Rydberg blockade on an 11-site fragment of the body-centred cubic lattice, at detuning Δ = 1.5

Among 11 atoms, the blockaded pairs are 1–3, 1–4, 2–5, 2–6, 3–6, 3–7, 4–6, 4–7, 5–8, 5–9, 6–8, 6–9, 6–10, 7–10, 8–11, 9–11. No such pair may be doubly excited. In units of half the Rabi frequency, H = −Σ σˣᵢ − Δk on the allowed configurations, where k counts excited atoms and Δ = 1.5. Bound the lowest energy E₀.

Bounds, including those on Hψ/ψ, ⟨k⟩ and the cliques' levels, are rounded outwards (lower ones down, upper ones up). Widths come from the printed bounds.

Keeping the blockade only inside the cliques {1,4}, {2,6}, {3,7}, {5,9}, {8,11}, {10} enlarges the space, which can only lower the energy. Each clique is then a superatom whose drive grows as √size, with lowest level −(1.5 + √(2.25 + 4×2))/2 > −2.351 and −(1.5 + √(2.25 + 4×1))/2 = −2, so E₀ ≥ −5×2.351 − 2 = −13.755.

Off-diagonal elements are ≤ 0, so E₀ ≥ min Hψ/ψ for any ψ > 0 (Barta). The N(k) configurations with k excitations leave at most F(k) atoms free to be excited. Take ψ = 1.25ᵏ. Then Hψ/ψ (last column) is lowest for an excited set that leaves the most free:
k | N | such a set | its free atoms | F | −k/1.25 − 1.5k − 1.25F ≥
0 | 1 | {} | {1…11} | 11 | −13.75
1 | 11 | {1} | {2,5…11} | 8 | −12.3
2 | 39 | {1,7} | {2,5,6,8,9,11} | 6 | −12.1
3 | 58 | {2,8,9} | {1,3,4,7,10} | 5 | −13.15
4 | 39 | {2,3,4,10} | {8,9,11} | 3 | −12.95
5 | 11 | {2,3,4,8,9} | {10} | 1 | −12.75
6 | 1 | {2,3,4,8,9,10} | {} | 0 | −13.8
So this ψ gives E₀ ≥ −13.80. From above, ψ = 2.1ᵏ weights the rows by N×4.41ᵏ ≈ 1, 48.5, 758, 4974, 14,751, 18,348, 7356. The unrounded weights give ⟨k⟩ ≥ 4.5713, so E₀ ≤ −(1.5 + 2/2.1)⟨k⟩ ≤ −11.21.

Now let ψ be any function of k. Barta gives E₀ ≥ −12.97 if every ratio r(k) = ψ(k+1)/ψ(k) has F(k)r(k) ≤ 12.97 − 1.5k − k/r(k−1). Rounding each down:
  r(0) = 12.97/11 → 1.179
  r(1) = (12.97 − 1.5 − 1/1.179)/8 → 1.327
  r(2) = (12.97 − 3 − 2/1.327)/6 → 1.41
  r(3) = (12.97 − 4.5 − 3/1.41)/5 → 1.268
  r(4) = (12.97 − 6 − 4/1.268)/3 → 1.271
  r(5) = (12.97 − 7.5 − 5/1.271)/1 → 1.536
and finally 12.97 − 9 − 6/1.536 ≈ 0.064 ≥ 0. This is a tridiagonal eigenproblem with squared off-diagonals (k+1)F(k) = 11, 16, 18, 20, 15, 6. Rayleigh's upper bound replaces F(k) by its mean (k+1)N(k+1)/N(k), giving 11, 2²×39/11 ≈ 14.2, 3²×58/39 ≈ 13.4, 4²×39/58 ≈ 10.8, 5²×11/39 ≈ 7.05, 6²×1/11 ≈ 3.27.

Or each excited atom brings its own factor:
atoms | neighbours | factor | true occupation ≈
1, 11 | 1: {3,4} | 0.89 | 0.01
2, 10 | 2: {5,6} | 1.45 | 0.80
3, 4, 8, 9 | 3: {1,6,7} | 1.45 | 0.78
5, 7 | 5: {2,8,9} | 0.89 | 0.002
6 | 6: {2,3,4,8,9,10} | 0.89 | <0.0001
Of the 160 configurations, none is worse than the first of these three:
  none excited, all free: −5×0.89 − 6×1.45 ≥ −13.150
  {2,3,4,8,9,10} excited, none free: −9 − 6/1.45 ≥ −13.138
  {1,5,6,7,11} excited, none free: −7.5 − 5/0.89 ≥ −13.118
So E₀ ≥ −13.150, against −13.80 with one factor.

Barta's and Rayleigh's bounds, each optimized separately, with parameters counted after symmetry and widths relative to the 3.0431 that driving provably gains below −9:
  ψ(k), from the two tridiagonal eigenvalues (6 parameters): [−12.9607, −11.2750], 55%
  a factor per excited atom (5 parameters): [−13.1370, −12.0393], 36%
  × a function of k (10 parameters): [−12.5751, −12.0398], 18%
  × a factor per free atom (15 parameters): [−12.0629, −12.0429], 0.66%
  × second-neighbour pair factors (21 parameters): [−12.0523, −12.0430], 0.31%
  eigenvector (all 160 configurations): [−12.0432, −12.0431]

Elsewhere ψ(k) gives [−2.39, −2.30] at Δ = −4, [−7.51, −6.30] at Δ = 0, [−15.21, −13.70] at Δ = 2 and [−120.31, −120.16] at Δ = 20. For large Δ the ends approach −6Δ − 6/Δ and −6Δ − 3.27/Δ.